Spin-3/2 Ising model on the Shastry–Sutherland lattice, with J₁, J₂ and D

The infinite Shastry–Sutherland lattice has sites (1,−2), (−2,−1), (2,1), (−1,2), repeated with periods (6,0) and (0,6), with metric R² = x² + y². Each site has a doubled spin S = ±1 or ±3, and H = Σ J SᵢSⱼ + Σ D Sᵢ², counting each pair once, with couplings labelled by symmetry class.

class | R² | example | pairs per site
1 | 8 | (4,−1) to (2,1) | 1/2
2 | 10 | (2,1) to (−1,2) | 2

Bound the ground-state energy per site, E₀, for (J₁, J₂, D) = (3, 1, 1), (5, −2, 1), (5, −3, 2), (12, 7, 10), (3, 2, 2), (5, −1, 1) and (3, 1, 2).

With spatial averages Q = ⟨S²⟩ and C = ⟨SᵢSⱼ⟩, the energy per site is E = (1/2)J₁C₁ + 2J₂C₂ + DQ. An inequality that holds in every state of a small cluster can be averaged over all the cluster's symmetry images. That makes it a linear constraint on these moments in any configuration, periodic or not. Below, a, b, c, … are the values on a cluster's sites, in order, and brackets give the classes of their pairs. Each step adds a constraint that the last optimum violates, and minimizes E again. The steps were picked from a wider search, with the final certificate known.

For (3, 1, 1), E = Q + (3/2)C₁ + 2C₂. Term by term, E ≥ −61/2 at the moments (Q, C₁, C₂) = (1, −9, −9).
On the pair a (2,1), b (−1,2) [in class 2], ⟨(a+b)²⟩ = 2Q + 2C₂, so L₁ = Q + C₂ ≥ 0. It was −8 at the last optimum; now linear programming gives E ≥ −45/2 at (9, −9, −9).
On the triangle a (2,1), b (−1,2), c (1,4) [bc in class 1; ab, ac in 2], ⟨(a+b+c)²⟩ = 3Q + 2C₁ + 4C₂ ≥ 1, as the sum is odd, so L₂ = −1 + 3Q + 2C₁ + 4C₂ ≥ 0. It was −28; now E ≥ −17/2 at (9, −9, −2).
On the sites of L₂, (a+2b+2c)² ≥ 1 gives L₃ = −1 + 9Q + 8C₁ + 8C₂ ≥ 0. It was −8; now E ≥ −15/2 at (9, −7, −3).
On the sites of L₂, ab + ac + bc ≥ −9 in all 4³ states, so L₄ = 9 + C₁ + 2C₂ ≥ 0. It was −4; now E ≥ −97/18 at (73/9, −9, 0).
On the sites of L₂, 3b² + 3c² + 2ab + 2ac + 6bc ≥ 0 in all 4³ states, so L₅ = 3Q + 3C₁ + 2C₂ ≥ 0. It was −8/3; now E ≥ −31/6 at (19/3, −5, −2).
The certificate is E + 31/6 = (1/12)L₂ + (7/12)L₄ + (1/4)L₅, in which no term is negative. From above, a search of periodic cells suggests S = −1 where y ≡ 2 mod 9; S = +1 for 7; S = −3 for 1, 5; otherwise S = +3 (12-site cell). Per cell SᵢSⱼ sums to −30 over 6 and −48 over 24 pairs, which matches the optimum, so E₀ = −31/6.
Relative to the ordering energy (a uniformly random configuration’s energy minus this one’s), 5 + 31/6 = 61/6, the gap went 249%, 170%, 33%, 23%, 2.2%, 0, and dropping one constraint reopens it to 23% (L₄) or 2.2% (L₅). Dropping just L₂ costs nothing. The simpler choice of S = −3 where x ≡ 1 mod 3; otherwise S = +3 (4-site cell) has moments (9, −9, 0), so the certificate's nonzero term is L₂ = 8, and it lies (1/12)·8 = 2/3 above the lower bound.

For (5, −2, 1), E = Q + (5/2)C₁ − 4C₂. With L₁ to L₅, E ≥ −111/2 at (3, −9, 9).
On the sites of L₁, ⟨(a−b)²⟩ = 2Q − 2C₂, so L₆ = Q − C₂ ≥ 0. It was −6; now E ≥ −99/2 at (9, −9, 9).
On the sites of L₂, (b+c−a)² ≥ 1 gives L₇ = −1 + 3Q + 2C₁ − 4C₂ ≥ 0. It was −28; now E ≥ −43/2 at (9, −9, 2).
On the sites of L₂, (2b+2c−a)² ≥ 1 gives L₈ = −1 + 9Q + 8C₁ − 8C₂ ≥ 0. It was −8; now E ≥ −41/2 at (9, −7, 3).
On the sites of L₂, −ab − ac + bc ≥ −9 in all 4³ states, so L₉ = 9 + C₁ − 2C₂ ≥ 0. It was −4; now E ≥ −43/3 at (23/3, −8, 1/2).
On the sites of L₂, 3b² + 3c² − 2ab − 2ac + 6bc ≥ 0 in all 4³ states, so L₁₀ = 3Q + 3C₁ − 2C₂ ≥ 0. It was −2; now E ≥ −85/6 at (19/3, −5, 2).
The certificate is E + 85/6 = (1/12)L₇ + (19/12)L₉ + (1/4)L₁₀. Take S = −1 where y ≡ 4, 17 mod 18; S = +1 for 8, 13; S = −3 for 7, 10, 11, 14; otherwise S = +3 (12-site cell). Per cell SᵢSⱼ sums to −30 over 6 and 48 over 24 pairs, which matches the optimum, so E₀ = −85/6.
Relative to the ordering energy, 5 + 85/6 = 115/6, the gap went 216%, 184%, 38%, 33%, 0.87%, 0, and dropping one constraint reopens it to 33% (L₉) or 0.87% (L₁₀). Dropping just L₇ costs nothing. For general couplings the multipliers are (4D − 3J₁ − 6J₂)/12 on L₇, (3J₁ − 6J₂ − 8D)/12 on L₉ and (J₁ + 2J₂)/4 on L₁₀. Varying D alone, the proof holds for 3/4 ≤ D ≤ 27/8. Below 3/4 the structure is beaten by S = −3 where x ≡ 1 mod 3; otherwise S = +3 (4-site cell), with moments (9, −9, 0). Above 27/8 it is beaten by S = −1 where y ≡ 2 mod 3; otherwise S = +1 (4-site cell), with moments (1, −1, 0).

For (5, −3, 2), E = 2Q + (5/2)C₁ − 6C₂. With L₁ to L₁₀, E ≥ −97/6 at (19/3, 11/3, 19/3).
On the sites of L₂, (2b+2c−3a)² ≥ 1 gives L₁₁ = −1 + 17Q + 8C₁ − 24C₂ ≥ 0. It was −16; now E ≥ −259/18 at (73/9, 65/9, 73/9).
On the sites of L₂, 9a² + 3b² + 3c² − 12ab − 12ac + 8bc ≥ −9 in all 4³ states, so L₁₂ = 9 + 15Q + 8C₁ − 24C₂ ≥ 0. It was −56/9; now E ≥ −83/6 at (19/3, −1, 4).
The certificate is E + 83/6 = (1/24)L₇ + (17/12)L₉ + (1/8)L₁₂. Take S = −1 where y ≡ 4, 17 mod 18; S = +1 for 8, 13; S = −3 for 1, 2, 5, 16; otherwise S = +3 (12-site cell). Per cell SᵢSⱼ sums to −6 over 6 and 96 over 24 pairs, which matches the optimum, so E₀ = −83/6.
Relative to the ordering energy, 10 + 83/6 = 143/6, the gap went 9.8%, 2.3%, 0, and dropping one constraint reopens it to 0.35% (L₇), 24% (L₉) or 2.3% (L₁₂). As C₁ = −1 + (5/4)L₇ + (1/2)L₉ − (1/4)L₁₂, any configuration within ε of E₀ has −1 − 2ε ≤ C₁ ≤ −1 + 30ε.

For (12, 7, 10), E = 10Q + 6C₁ + 14C₂. With L₁ to L₁₂, E ≥ −10/3 at (19/3, 11/3, −19/3).
On the sites of L₂, (3a+2b+2c)² ≥ 1 gives L₁₃ = −1 + 17Q + 8C₁ + 24C₂ ≥ 0. It was −16; now E ≥ 2/3 at (19/3, −1/3, −13/3).
On the sites of L₂, 9a² + 3b² + 3c² + 12ab + 12ac + 8bc ≥ −9 in all 4³ states, so L₁₄ = 9 + 15Q + 8C₁ + 24C₂ ≥ 0. It was −8/3; now E ≥ 1 at (5, 0, −7/2).
The certificate is E − 1 = 2L₂ + (1/8)L₁₃ + (1/8)L₁₄. Take S = −3 where y ≡ 1, 5, 10, 14 mod 24; S = +3 for 2, 13, 17, 22; S = −1 for 16, 19, 20, 23; otherwise S = +1 (16-site cell). Per cell SᵢSⱼ sums to 0 over 8 and −112 over 32 pairs, which matches the optimum, so E₀ = 1.
Relative to the ordering energy, 50 − 1 = 49, the gap went 8.8%, 0.68%, 0, and dropping one constraint reopens it to 8.2% (L₂), 1.2% (L₁₃) or 0.68% (L₁₄). For general couplings the multipliers are (3J₁ − 4J₂)/4 on L₂, (8D − 3J₁ − 6J₂)/16 on L₁₃ and (J₁ + 10J₂ − 8D)/16 on L₁₄. Varying D alone, the proof holds for 39/4 ≤ D ≤ 41/4. Below 39/4 the structure is beaten by S = −1 where y ≡ 2 mod 9; S = +1 for 7; S = −3 for 4, 8; otherwise S = +3 (12-site cell), with moments (19/3, −1, −4). Above 41/4 it is beaten by S = −1 where x ≡ 0 mod 2; otherwise S = +1 (4-site cell), with moments (1, 1, −1).

For (3, 2, 2), E = 2Q + (3/2)C₁ + 4C₂. With L₁ to L₁₄, E ≥ −29/6 at (19/3, −1, −4).
The certificate is E + 29/6 = (1/24)L₂ + (5/12)L₄ + (1/8)L₁₄. Take S = −1 where y ≡ 2 mod 9; S = +1 for 7; S = −3 for 4, 8; otherwise S = +3 (12-site cell). Per cell SᵢSⱼ sums to −6 over 6 and −96 over 24 pairs, which matches the optimum, so E₀ = −29/6.
Relative to the ordering energy, 10 + 29/6 = 89/6, dropping one constraint reopens the gap to 0.56% (L₂), 11% (L₄) or 3.7% (L₁₄). As C₁ = −1 + (5/4)L₂ + (1/2)L₄ − (1/4)L₁₄, any configuration within ε of E₀ has −1 − 2ε ≤ C₁ ≤ −1 + 30ε.

For (5, −1, 1), E = Q + (5/2)C₁ − 2C₂. With L₁ to L₁₄, E ≥ −27/2 at (9, −9, 0).
The certificate is E + 27/2 = (1/3)L₅ + (4/3)L₉ + (1/6)(9 + C₁). Take S = −3 where x ≡ 1 mod 3; otherwise S = +3 (4-site cell). Per cell SᵢSⱼ sums to −18 over 2 and 0 over 8 pairs, which matches the optimum, so E₀ = −27/2.
Relative to the ordering energy, 5 + 27/2 = 37/2, dropping one constraint reopens the gap to 5.4% (L₉). Dropping just L₅ costs nothing. For general couplings the multipliers are D/3 on L₅, (D − 3J₂)/3 on L₉ and (3J₁ + 6J₂ − 8D)/6 on (9 + C₁). Varying J₂ alone, the proof holds for −7/6 ≤ J₂ ≤ 1/3.

For (3, 1, 2), E = 2Q + (3/2)C₁ + 2C₂. With L₁ to L₁₄, E ≥ 1/2 at (1, −1, 0).
The certificate is E − 1/2 = (3/8)L₂ + (1/4)L₅ + (1/8)(−1 + Q). Take S = −1 where y ≡ 2 mod 3; otherwise S = +1 (4-site cell). Per cell SᵢSⱼ sums to −2 over 2 and 0 over 8 pairs, which matches the optimum, so E₀ = 1/2.
Relative to the ordering energy, 10 − 1/2 = 19/2, dropping one constraint reopens the gap to 2.6% (L₂). Dropping just L₅ costs nothing. As C₁ = −1 − (1/4)L₂ + (1/2)L₅ − (3/4)(−1 + Q), any configuration within ε of E₀ has −1 − 6ε ≤ C₁ ≤ −1 + 2ε.

The searches whose results were kept took 0.2 s.